The vorticity at which a superconducting disc nucleates in a non-uniform field

The linearized Ginzburg–Landau operator H = (−i∇ − A)² acts on the continuum disc r < 1, with ∂ψ/∂r = −2ψ at r = 1. The field is B = 12r², plus a line of 0.25 flux quanta at the centre, where ψ vanishes, so A_φ = 0.25/r + 3r³. Which angular factor e^(imφ) has the lowest level E, and what is E?

Bounds are rounded outwards (lower ones down, upper ones up). Gaps come from the printed numbers.

The enclosed flux is Φ = 0.25 + 3r⁴ quanta, and sector m has the potential (m − Φ)²/r². Since 0.25 ≤ Φ ≤ 3.25, any m < 0 or m > 4 has a higher potential everywhere than the nearer of those two, and can't be lowest. Put x = r² and write the radial function as r^|m − 0.25| f(x). For f > 0 obeying the boundary conditions, a sector's lowest level lies within the range of Hf/f (Barta). When its numerator and denominator are expanded in x^j(1 − x)^(n − j), with n the larger degree, Hf/f is a weighted mean of the ratios of their coefficients. Numerical solutions suggest separating the sectors at 5.67.

m = 0: Hf = [−8x f″ − 10f′ + (3x + 18x³)f]/2, with f′(1) = −(9/8)f(1).
  f = 56 − 63x + 24x² − x³, f′ = −63 + 48x − 3x²,
  Hf/f = (630 − 696x − 111x² + 1080x³ − 1137x⁴ + 432x⁵ − 18x⁶)/(112 − 126x + 48x² − 2x³).
The ratios are 630/112 ≈ 5.63, 3084/546 ≈ 5.65, 5859/1098 ≈ 5.34, 6276/1170 ≈ 5.36, 3927/702 ≈ 5.59, 1254/228 ≈ 5.50, 180/32 ≈ 5.63, all below 5.67.

m = 1: Hf = [−8x f″ − 14f′ − (9x − 18x³)f]/2, with f′(1) = −(11/8)f(1).
  f = 77 − 65x + 4x² + 3x³ + 12x⁴ − 9x⁵ + 2x⁶, f′ = −65 + 8x + 9x² + 48x³ − 45x⁴ + 12x⁵,
  Hf/f = (910 − 869x + 315x² − 474x³ + 873x⁴ − 684x⁵ + 135x⁶ + 198x⁷ − 162x⁸ + 36x⁹)/(154 − 130x + 8x² + 6x³ + 24x⁴ − 18x⁵ + 4x⁶).
The ratios are 910/154 ≈ 5.91, 7321/1256 ≈ 5.83, 26123/4512 ≈ 5.79, 53839/9358 ≈ 5.75, 70640/12352 ≈ 5.72, 61426/10776 ≈ 5.70, 35450/6228 ≈ 5.69, 13162/2306 ≈ 5.71, 2867/498 ≈ 5.76, 278/48 ≈ 5.79, all above 5.67.

m = 2: Hf = [−8x f″ − 22f′ − (21x − 18x³)f]/2, with f′(1) = −(15/8)f(1).
  f = 27 − 23x + 4x², f′ = −23 + 8x,
  Hf/f = (506 − 807x + 483x² + 402x³ − 414x⁴ + 72x⁵)/(54 − 46x + 8x²).
The ratios are 506/54 ≈ 9.37, 1723/224 ≈ 7.69, 2315/364 ≈ 6.36, 2069/288 ≈ 7.18, 1141/110 ≈ 10.37, 242/16 ≈ 15.13, all above 5.67.

m = 3: Hf = [−8x f″ − 30f′ − (33x − 18x³)f]/2, with f′(1) = −(19/8)f(1).
  f = 27 − 19x, f′ = −19,
  Hf/f = (570 − 891x + 627x² + 486x³ − 342x⁴)/(54 − 38x).
The ratios are 570/54 ≈ 10.56, 1389/178 ≈ 7.80, 1374/210 ≈ 6.54, 1347/102 ≈ 13.21, 450/16 ≈ 28.13, all above 5.67.

m = 4: Hf = [−8x f″ − 38f′ − (45x − 18x³)f]/2, with f′(1) = −(23/8)f(1).
  f = 31 − 23x, f′ = −23,
  Hf/f = (874 − 1395x + 1035x² + 558x³ − 414x⁴)/(62 − 46x).
The ratios are 874/62 ≈ 14.10, 2101/202 ≈ 10.40, 2094/234 ≈ 8.95, 1939/110 ≈ 17.63, 658/16 ≈ 41.13, all above 5.67.

So the ground state has m = 0. Polynomials fitted to flatten Hf/f about the numerical energies, checked exactly, for it and for m = 1, which lies about 0.227 higher:
degree | E ≥ | E ≤ | m = 1 level ≥ | ≤ | E's gap/splitting | seconds
3 | 5.498 | 5.574 | 5.54 | 6.03 | 0.33 | 0.01
4 | 5.511 | 5.552 | 5.719 | 5.800 | 0.18 | 0.01
6 | 5.53364 | 5.53420 | 5.76066 | 5.76146 | 0.0025 | 0.02
8 | 5.533911 | 5.533932 | 5.7610481 | 5.7610556 | 9.3e-5 | 0.03
11 | 5.5339210502 | 5.5339210590 | 5.761051820 | 5.761051863 | 3.9e-8 | 0.03

The candidate sectors' lowest levels are about 5.534 (m = 0), 5.761 (m = 1), 9.151 (m = 2), 14.024 (m = 3) and 20.691 (m = 4).

The lowest sector as B is scaled, with the flux line fixed:
factor | m | lower | upper
0.3 | 0 | 3.8985 | 3.8986
0.55 | 0 | 4.3644 | 4.3645
0.85 | 0 | 5.1077 | 5.1078
1 | 0 | 5.5339 | 5.5340
1.1 | 0 | 5.8316 | 5.8317